Weighted cluster bounds for the attractive Hubbard model on a chain with triangles, pentagons and four sites per cell at n = 1

Spin-½ electrons move on an infinite one-dimensional lattice with sites A, B, C and D in each cell. Each cell's bonds, with the far end's cell offset in brackets, are of four types:
  α: A–B
  β: A–D, B–D
  γ: A–B(1)
  δ: A–C(1), C–B(1)
Coordination numbers are 4 for A and B, and 2 for C and D.

  H = −Σ_bonds t T_ij + Σ_sites U d_i,

with T_ij = Σ_σ (c†_iσ c_jσ + h.c.), n_i = n_i↑ + n_i↓ and d_i = n_i↑ n_i↓. Here t = 1 and U = −1. There is n = 1 electron per site, and e is the ground-state energy per site. How well do clusters of 2 to 8 sites, and stars, bound e from below?

Bounds are rounded outwards (lower ones down, upper ones up), and levels are rounded down unless marked “about”. Unless stated otherwise, gaps and percentages come from the printed numbers.

Single bonds. Sharing each site's terms equally among its bonds writes H − μ Σ n_i, with μ = −0.5, as a sum of two-site operators h.
  α, 1 per cell (1 = A, 2 = B): h = −T_12 − 0.25(d_1 + d_2) + 0.125(n_1 + n_2). With N = 0 to 4 electrons the lowest levels are 0, −0.875, 0.125 − 0.125√257 ≥ −1.8790, −0.875 and 0.
  β, 2 per cell (1 = A, 2 = D): h = −T_12 − 0.25 d_1 − 0.5 d_2 + 0.125 n_1 + 0.25 n_2. The levels are 0, 0.1875 − 0.0625√257 ≥ −0.8145, 0.1875 − 0.0625√1033 ≥ −1.8213, 0.1875 − 0.0625√257 ≥ −0.8145 and 0.
  γ, 1 per cell (1 = A, 2 = B): the same h as α.
  δ, 2 per cell (1 = A, 2 = C): the same h as β.
A cell has ⟨Σ n_i⟩ = 4, so e ≥ [−1.879 + 2 × (−1.8213) − 1.879 + 2 × (−1.8213) − 0.5 × 4]/4 = −3.2608.

Stars. Give each site its own terms, with μ = −0.5, and half of each of its bonds. Its neighbours then enter through a single orbital 2, with hopping ½√(Σt²).
  A and B: Σt² = 4 × 1², so h = −T_12 − d_1 + 0.5 n_1, with lowest levels 0, 0.25 − 0.25√17 ≥ −0.7808, 0.25 − 0.25√65 ≥ −1.7656, 0.25 − 0.25√17 ≥ −0.7808 and 0 for N = 0 to 4.
  C: Σt² = 2 × 1², so h = −√0.5 T_12 − d_1 + 0.5 n_1, with lowest levels 0, −0.5, 0.25 − 0.25√33 ≥ −1.1862, −0.5 and 0 for N = 0 to 4.
  D: Σt² = 2 × 1², so h = −√0.5 T_12 − d_1 + 0.5 n_1, with lowest levels 0, −0.5, 0.25 − 0.25√33 ≥ −1.1862, −0.5 and 0 for N = 0 to 4.
So e ≥ [2 × (−1.7656) − 1.1862 − 1.1862 − 0.5 × 4]/4 = −1.9759.

Upper bounds come from trial states. Uncorrelated sites, filled at random so as to minimize just the on-site terms, have energy −0.5. A Hartree–Fock state with no appreciable local spins and about equal densities on equivalent sites gives e ≤ −1.7371. Matrix-product states of bond dimension 16, 40 and 100 give e ≤ −1.7010, −1.7366 and −1.7476. A gap is the distance from a lower bound to −1.7476, relative to the energy −0.5 + 1.7476 = 1.2476 gained over the uncorrelated sites.

Anderson's clusters. Averaging a ground state over the lattice's symmetries keeps its energy and gives equivalent terms equal means. The equivalent sites are A ~ B. So if a cluster operator h has the same total coefficient, for each type of term, as one cell of H − μ Σ n_i, then 4e − 4μ = ⟨h⟩, which is at least the lowest level λ of h over all sectors of particle number and Sᶻ. Each bound has its own best μ, and a cluster's means refer to a mixture of the lowest states of h with the right density. Several clusters (I, II, …) may share h, and then their λ add. In equal sharing, each of them counts once for every symmetric copy that it has per cell. The table gives the lower bound on e when each total is shared equally, and when the shares are optimized. Sites are named by position, so B1 is site B of cell 1.
row | sites | shape | bonds | largest sector | equal weights | optimized | gap | seconds
(a) | A0 B0 D0; A0 C0 B1 | triangle; path | 1α 2β; 1γ 1δ | 9 | −2.4184 | −2.1987 | 36% | 0.1
(b) | A0 B0 D0 B1; A0 B0 D0 C1 | triangle, one dangling site; triangle, one dangling site | 1α 2β 1γ; 1α 2β 1δ | 36 | −2.3972 | −2.1568 | 33% | 0.4
(c) | A0 B0 C0 D0 B1 | triangle, two dangling sites | 1α 2β 1γ 1δ | 100 | −2.1737 | −2.1564 | 33% | 0.2
(d) | A0 B0 D0 B1 C1 | triangle, two dangling sites | 1α 2β 1γ 1δ | 100 | −2.0647 | −1.8714 | 9.9% | 0.2
(e) | A0 A1 B1 C1 D1 B2 | triangle, 5-ring | 1α 2β 2γ 2δ | 400 | −2.0862 | −2.0324 | 23% | 0.3
(f) | A0 B0 D0 B1 C1 B2 | triangle, three dangling sites | 1α 2β 1γ 2δ | 400 | −2.1077 | −1.8578 | 8.8% | 0.9
(g) | A0 C0 A1 B1 C1 D1 B2 | triangle, 5-ring, one dangling site | 1α 2β 2γ 3δ | 1225 | −1.9898 | −1.8691 | 9.7% | 2
(h) | A0 C0 A1 B1 D1 B2 C2 | triangle, four dangling sites | 1α 2β 2γ 2δ | 1225 | −1.8808 | −1.8362 | 7.1% | 1
(i) | A0 B0 C0 D0 A1 B1 C1 D1 | two triangles, two dangling sites | 2α 4β 1γ 2δ | 4900 | −2.0342 | −1.8641 | 9.3% | 10
With equal weights (e), (f) and (i) each lose to some smaller cluster. Optimized, (d) with 5 sites beats every equal-weight row. At equal size, optimized (f) beats (e) and (h) beats (g) despite having fewer bonds.

Number the sites as listed, from 1. Row (a) has bonds α 12, β 13 23 in I and γ 13, δ 23 in II. Its optimized weights, at μ = 0.37, round to
  h on I = −T_12 − 2(T_13 + T_23)/2 − 0.23(d_1 + d_2)/2 − d_3 − 1.81(n_1 + n_2)/2 − 0.37 n_3.
  h on II = −T_13 − 2 T_23 + 0.07 d_1 − 1.84 d_3 − d_2 + 0.21 n_1 + 0.86 n_3 − 0.37 n_2.
With 0, 1, 2, … electrons the lowest levels are about 0.00, −2.75, −5.608, −5.55, −5.614, −5.570, −5.590 on I; 0.00, −2.02, −4.664, −4.665, −4.665, −2.75, −1.37 on II. The proved minima give e ≥ [−5.6140 − 4.6648 + 0.37 × 4]/4 = −2.1997. A separate certificate, not shown, has less rounded coefficients, and its own minima over all particle numbers give −2.1987.

Row (d) has bonds α 12, β 13 23, γ 14, δ 15. Its optimized weights, at μ = −0.5, round to
  h = −T_12 − 1.87 T_13 − 0.13 T_23 − T_14 − 2 T_15 − 2.15 d_1 + 0.16 d_2 − 0.01 d_4 − d_5 − d_3 + 1.08 n_1 − 0.1 n_2 + 0.02 n_4 + 0.5 n_5 + 0.5 n_3.
The levels are about 0.00, −2.41, −5.42, −5.471, −5.484, −5.484, −5.490, −5.41, −5.32, −2.35, 0.00. The proved minimum gives e ≥ [−5.4902 − 0.5 × 4]/4 ≥ −1.8726. A separate certificate with less rounded coefficients gives −1.8714.

Row (f) has bonds α 12, β 13 23, γ 14, δ 15 56. Its optimized weights, at μ = −0.37, round to
  h = −T_12 − 1.87 T_13 − 0.13 T_23 − T_14 − 1.82 T_15 − 0.18 T_56 − 2.04 d_1 + 0.07 d_2 − 0.07 d_4 + 0.04 d_6 − d_5 − d_3 + 0.88 n_1 − 0.11 n_2 + 0.05 n_4 − 0.08 n_6 + 0.37 n_5 + 0.37 n_3.
The levels are about 0.00, −2.45, −5.47, −5.64, −5.88, −5.917, −5.951, −5.949, −5.951, −5.927, −5.906, −3.18, −1.04. The proved minimum gives e ≥ [−5.9512 − 0.37 × 4]/4 = −1.8578.

Row (h) has bonds α 34, β 35 45, γ 14 36, δ 24 37. In its certificate, at μ = −0.49, h is the sum over rows of the coefficient times the average of the operators.
operators | equal share | mean at equal shares (uncertified) | optimized coefficient, rounded
d_i on A and B, total −2:
  d_1, d_6 | 1/2 | 0.61 | 0.06
  d_3, d_4 | 1/2 | 0.23 | −2.06
n_i on A and B, total 0.98:
  n_1, n_6 | 1/2 | 1.31 | −0.01
  n_3, n_4 | 1/2 | 0.93 | 0.99
The terms that leave no choice add −T_34 − 2(T_35 + T_45)/2 − (T_14 + T_36)/2 − 2(T_24 + T_37)/2 − (d_2 + d_7)/2 − d_5 + 0.49(n_2 + n_7)/2 + 0.49 n_5.
The levels are about 0.00, −1.92, −4.13, −4.69, −5.383, −5.375, −5.385, −5.374, −5.384, −5.370, −5.357, −4.05, −2.98, −1.38, −0.08. The proved minimum gives e ≥ [−5.3849 − 0.49 × 4]/4 ≥ −1.8363. A separate certificate with less rounded coefficients gives −1.8362. Equal weights let ⟨n_1⟩ exceed ⟨n_3⟩ by 0.38, and the optimum brings both to about 0.92.

Reweighting (h) gains 0.0446, or 33% of its gap at equal weights. By the unrounded bounds of separate runs, reweighting only d_i gives 19% of that gain and only n_i gives 4%.

The gap 0.0886 of (h) splits among the terms of H by the difference of their uncertified means:
term | coefficient per site | mean in the bound | in the best trial state | part of the gap
T_ij on α bonds | −0.25 | 0.7021 | 0.7330 | −0.0077
T_ij on β bonds | −0.5 | 1.0566 | 1.1585 | −0.0510
T_ij on γ bonds | −0.25 | 0.7144 | 0.6331 | 0.0203
T_ij on δ bonds | −0.5 | 1.3024 | 1.0774 | 0.1125
d_i on A and B | −0.5 | 0.2336 | 0.2241 | 0.0048
d_i on C | −0.25 | 0.5235 | 0.4945 | 0.0073
d_i on D | −0.25 | 0.2192 | 0.2099 | 0.0023
These approximate parts add up to 0.0885.

Result: −1.8362 ≤ e ≤ −1.7476, a gap of 7.1%. The lower bound comes from the separate certificate for row (h).